Fermions at fillings 2/9, 2/5 and 4/7 of the lowest Landau level, with dipolar repulsion

Spin-polarized fermions on the infinite plane are confined to the lowest Landau level, with ν particles per flux quantum. Lengths are in magnetic lengths. Parallel dipoles stand side by side in a frozen Gaussian transverse state with oscillator length 0.1. The net contact term is tuned to zero, and the rest falls as 1/r³. The pair potential is v(r) = (4/√π) ∫₀^∞ s² exp(−s²r²) ds/(1 + 0.02s²)^(3/2). We bound ε, the least interaction energy per particle less the uniform mean field, in this projected model.

Bounds are rounded outwards: lower ones and their terms down, and upper ones (the trial states' energies) up. Gaps and percentages come from the printed numbers.

The guiding centres Rⱼ have a structure factor s = ⟨|Σⱼ exp(ik·Rⱼ)|²⟩/N ≥ 0, averaged over angles and without the mean density's peak. Write x = k² and [f] = ∫s f exp(−x/2) dx. A particle has on average aₘ = 2ν − 2(−1)ᵐ + [Lₘ] ≥ 0 partners of relative angular momentum m, with Laguerre's Lₘ(x). The statistics make aₘ = 0 for even m. Pairs of holes can't be negative in number either, so aₘ ≥ 8 − 4/ν for odd m. With U = v̂/(4π), ε = ε₀ + [U]/2, where ε₀ = −½∫U exp(−x/2) dx = −3.43412, rounded down. Since s ≥ 0, any W ≤ U has [W] ≤ [U]. A certificate is a W whose moment the constraints bound from below. Interval arithmetic proves each inequality for all x > 0.

Those are the pair constraints. For three-fermion operators O, ⟨O†O + OO†⟩ ≥ 0 gives matrix conditions on the same unknowns. T2 is for a pair with odd m and a hole with angular momentum j about it, up to some m + j. Its diagonal is aₘ/4 + [ψ] ≥ 1, where ψ = 2(i!/(i + l)!) xˡ Lᵢ⁽ˡ⁾(x)² exp(−x/2), i = min(m, j) and l = |m − j|. T1 is for three particles, up to some total angular momentum, and starts with 3a₁ + a₃ ≥ 16 − 16/(3ν).

ν = 2/9.
W = 3.531L₀ + 0.149L₁ + 0.025L₂ + 0.006L₃ = 3.711 − 0.217x + 0.043x²/2 − 0.006x³/6 ≤ U

x | 0.5 | 1 | 1.9 | 4 | 7.7 | 10 | 15
U | 3.655 | 3.527 | 3.370 | 3.131 | 2.863 | 2.740 | 2.531
W | 3.608 | 3.515 | 3.369 | 3.123 | 2.858 | 2.691 | 1.919

So [W] = 6.802 − 7.422ν + 0.149a₁ + 0.006a₃, and ε ≥ −3.43412 + 2.57633 = −0.85779.

ν = 2/5.
W = 3.513L₀ + 0.14L₁ + 0.02L₂ + 0.005L₃ = 3.678 − 0.195x + 0.035x²/2 − 0.005x³/6 ≤ U

x | 0.5 | 1 | 2 | 2.8 | 4 | 7.2 | 10 | 15
U | 3.655 | 3.527 | 3.356 | 3.254 | 3.131 | 2.893 | 2.740 | 2.531
W | 3.585 | 3.500 | 3.351 | 3.251 | 3.125 | 2.870 | 2.645 | 1.878

So [W] ≥ 3.84693 + 0.125a₁ + 0.005(3a₁ + a₃ − 8/3), and ε ≥ −3.43412 + 1.92346 = −1.51066.

ν = 4/7.
W = 3.512L₀ + 0.139L₁ + 0.02L₂ + 0.005L₃ = 3.676 − 0.194x + 0.035x²/2 − 0.005x³/6 ≤ U

x | 0.5 | 1 | 2 | 2.9 | 4 | 6.4 | 10 | 15
U | 3.655 | 3.527 | 3.356 | 3.242 | 3.131 | 2.944 | 2.740 | 2.531
W | 3.583 | 3.499 | 3.351 | 3.240 | 3.127 | 2.933 | 2.653 | 1.891

So [W] ≥ 2.73219 + 0.124(a₁ − 1) + 0.005(3a₁ + a₃ − 20/3), and ε ≥ −3.43412 + 1.36609 = −2.06803.

Upper bounds come from Hartree–Fock states. Uniform occupation gives νε₀, and each density wave adds its direct energy less its exchange. Each crystal starts as named and is iterated towards self-consistency, which changes its pattern where marked.

State | ν = 2/9 | ν = 2/5 | ν = 4/7
uniform occupation | −0.7631 | −1.3736 | −1.9623
stripes | −0.8285 (period 4.1) | −1.4451 (period 3.8) | −2.0145 (period 3.8)
triangular Wigner crystal | −0.8475 | −1.4614 | −2.0250 (of holes)
triangular crystal of 2-particle bubbles | −0.8389 (relaxed to a honeycomb) | −1.4239 | −2.0017 (of holes)

Optimized lower bounds follow, first from the pair constraints up to a given m, and last with one group of them left out.

Constraints | ν = 2/9 | ν = 2/5 | ν = 4/7 | Time
s ≥ 0 alone | −3.4342 | −3.4342 | −3.4342 | –
m ≤ 1 | −0.8825 | −1.5168 | −2.0718 | 0.03 s
m ≤ 3 | −0.8571 | −1.5107 | −2.0691 | 0.03 s
m ≤ 5 | −0.8544 | −1.5089 | −2.0676 | 0.03 s
m ≤ 7 | −0.8543 | −1.5089 | −2.0676 | 0.04 s
m ≤ 11 | −0.8542 | −1.5083 | −2.0673 | 0.06 s
m ≤ 15 | −0.8541 | −1.5083 | −2.0673 | 0.08 s
m ≤ 19 | −0.8541 | −1.5083 | −2.0672 | 0.08 s
pairs and T1 to 15 | −0.8541 | −1.5067 | −2.0658 | 0.1 s
pairs and T2 to 4 | −0.8541 | −1.5083 | −2.0671 | 0.09 s
pairs and T2 to 10 | −0.8539 | −1.5020 | −2.0541 | 0.4 s
pairs and T1 to 15 and T2 to 16 | −0.8532 | −1.5004 | −2.0529 | 0.9 s
m ≤ 19 without the statistics' zeros | −0.8542 | −1.5106 | −2.0684 | –
m ≤ 19 without aₘ ≥ 0 | −0.9840 | −1.5440 | −2.0672 | –
m ≤ 19 without hole pairs | – | – | −2.0841 | –

With gaps relative to the best trial state's gain over uniform occupation:
At ν = 2/9, −0.8532 ≤ ε ≤ −0.8475 (6.8%); T1 and T2 close 14% of the gap that pairs leave.
At ν = 2/5, −1.5004 ≤ ε ≤ −1.4614 (44%); T1 and T2 close 17% of the gap that pairs leave.
At ν = 4/7, −2.0529 ≤ ε ≤ −2.0250 (44%); T1 and T2 close 34% of the gap that pairs leave.

The first amplitudes at the relaxations' optima are uncertified, and 0 means under 0.0005.

m | 1 | 3 | 5 | 7
pseudopotential Vₘ | 0.186 | 0.0275 | 0.0121 | 0.00713
ν = 2/9: aₘ with pair constraints | 0 | 0 | 0 | 3.39
with T1 and T2 | 0 | 0 | 1.10 | 1.09
in the best trial state | 0.03 | 0.31 | 1.03 | 1.63
ν = 2/5: aₘ with pair constraints | 0 | 2.04 | 4.33 | 0.08
with T1 and T2 | 0.05 | 3.04 | 1.66 | 0.67
in the best trial state | 0.58 | 2.01 | 2.11 | 1.28
ν = 4/7: aₘ with pair constraints | 1.00 | 3.17 | 3.74 | 1.00
with T1 and T2 | 1.18 | 3.31 | 2.33 | 1.62
in the best trial state | 1.55 | 2.66 | 2.56 | 1.95